Exact dimer ground states of a spin-(1, 1, ½, ½) chain with two dimers per cell

Each cell n ∈ ℤ has spins aₙ, bₙ, cₙ and dₙ of lengths 1, 1, ½ and ½ (ħ = 1), in that order. With Tₙ = aₙ + bₙ and Uₙ = cₙ + dₙ,

H = D + λV, D = Σₙ [0.5 Tₙ² + 0.5 Uₙ²], V = Σₙ [cₙ·Tₙ₊₁ − bₙ₊₁·Tₙ + 2 bₙ·Uₙ].

Singlets on these dimers have energy 0. Bracket the range −λ₋ ≤ λ ≤ λ₊ in which no state is lower.

Bounds are rounded outwards (lower ones down, upper ones up), but values after ≈ are rounded to the nearest. Percentages come from the printed bounds.

If C is a spin, or a sum of spins, outside a dimer of total spin T, and has length at most ℓ, then −r T²/2 ≤ C·T ≤ ℓ T²/2, with r = 1 for ℓ = ½ and ℓ + 1 otherwise, the triplet being the worst case. H ≥ 0 as long as each dimer's term in D pays for its terms in λV.

For λ > 0, the terms of V, grouped by dimer, obey cₙ₋₁·Tₙ − bₙ₊₁·Tₙ ≥ −(1 + 1) Tₙ²/2 and 2 bₙ·Uₙ ≥ −4 Uₙ²/2, so λ₊ ≥ 1/4. H is also the sum of the translates of

(1/3) T₁² + (1/6) T₂² + 0.5 U₁² + λ[c₁·T₂ − b₂·T₁ + 2 b₁·U₁],

which on a₁…b₂ first turns negative at |λ| = 0.4273 for total spin 0, 0.3944 for 1, 0.4787 for 2 and 0.5601 for 3 (and no sooner for any other), so λ₊ ≥ 0.394.

Any state with ⟨λV⟩ < 0 wins once |λ| > ⟨D⟩/|⟨V⟩|. Trial states that gained little or nothing are left out. As a product state that repeats every two cells, couple a₁ + d₁ (spin 3/2) with b₁ to total spin ½, pointing up, so that ⟨a₁·b₁⟩ = −5/3, ⟨b₁·d₁⟩ = −5/6, ⟨aᶻ₁⟩ = 5/9, ⟨dᶻ₁⟩ = 5/18 and ⟨bᶻ₁⟩ = −1/3; likewise a₂ + d₂ with b₂, pointing down; point c₁ up and c₂ down. Per cell this has ⟨D⟩ = 11/9 and ⟨V⟩ = −59/27, so λ₊ ≤ 33/59 ≈ 0.5593. The best state of a finite run, with singlets elsewhere, gives λ₊ ≤ 1/2 on a₁…d₁ (total spin 1), 0.4779 on a₁…b₂ (1), 0.4552 on a₁…d₂ (0) and 0.4509 on c₁…d₃ (0). Matrix-product states of bond dimension χ give λ₊ ≤ 1.5977/3.6548 ≤ 0.4372 (χ = 8), 1.5092/3.4864 ≤ 0.4329 (χ = 16) and 1.4844/3.4407 ≤ 0.4315 (χ = 32). Sharing each term among its copies in a cluster, equally or optimally, gives these lower bounds on λ₊:

best cluster tried of each length | equal shares | optimized | short of 0.4315 by | time
a₁…b₂ | 0.372 | 0.394 | 8.7% | 0.03 s
a₁…c₂ | 0.372 | 0.394 | 8.7% | 0.04 s
c₁…b₃ | 0.238 | 0.408 | 5.4% | 0.1 s
b₁…b₃ | 0.2499 | 0.408 | 5.4% | 1 s
c₁…d₃ | 0.334 | 0.416 | 3.6% | 2 s

So 0.416 ≤ λ₊ ≤ 0.4315. The lower bound comes from the row c₁…d₃, and the upper from the state with χ = 32, by separate certificates that are not printed.

For λ < 0, the terms of −V, grouped by dimer, obey bₙ₊₁·Tₙ − cₙ₋₁·Tₙ ≥ −(2 + 1/2) Tₙ²/2 and −2 bₙ·Uₙ ≥ −2 Uₙ²/2, so λ₋ ≥ 2/5. H is also the sum of the translates of

0.375 T₁² + 0.125 T₂² + 0.5 U₁² + λ[c₁·T₂ − b₂·T₁ + 2 b₁·U₁],

which on a₁…b₂ first turns negative at |λ| = 0.6905 for total spin 0, 0.4965 for 1, 0.5276 for 2 and 0.6311 for 3 (and no sooner for any other), so λ₋ ≥ 0.496.

As a product state that repeats every two cells, couple b₁ + c₁ (spin 3/2) with a₁ to total spin ½, pointing up, so that ⟨a₁·b₁⟩ = −5/3, ⟨a₁·c₁⟩ = −5/6, ⟨bᶻ₁⟩ = 5/9, ⟨cᶻ₁⟩ = 5/18 and ⟨aᶻ₁⟩ = −1/3; likewise b₂ + c₂ with a₂, pointing down; point d₁ up and d₂ down. Per cell this has ⟨D⟩ = 11/9 and ⟨V⟩ = 131/81, so λ₋ ≤ 99/131 ≈ 0.7557. Finite runs give λ₋ ≤ 0.6931 on a₁…d₁ (total spin 1), 0.6554 on a₁…b₂ (1), 0.6408 on a₁…d₂ (1) and 0.6324 on c₁…d₃ (1). Matrix-product states give λ₋ ≤ 1.8858/3.0382 ≤ 0.6207 (χ = 4), 1.6238/2.7305 ≤ 0.5947 (χ = 8), 1.4679/2.5011 ≤ 0.587 (χ = 16) and 1.4750/2.5306 ≤ 0.5829 (χ = 32). The shares printed above for a₁…b₂ are rounded, so its optimized bound below is higher. Clusters give these lower bounds on λ₋:

best cluster tried of each length | equal shares | optimized | short of 0.5829 by | time
a₁…b₂ | 0.472 | 0.498 | 15% | 0.04 s
a₁…c₂ | 0.472 | 0.498 | 15% | 0.07 s
c₁…b₃ | 0.324 | 0.501 | 14% | 0.1 s
b₁…b₃ | 0.4439 | 0.501 | 14% | 1 s
b₁…c₃ | 0.4439 | 0.501 | 14% | 6 s

So 0.501 ≤ λ₋ ≤ 0.5829. The lower bound comes from the row c₁…b₃, and the upper from the state with χ = 32, by separate certificates that are not printed.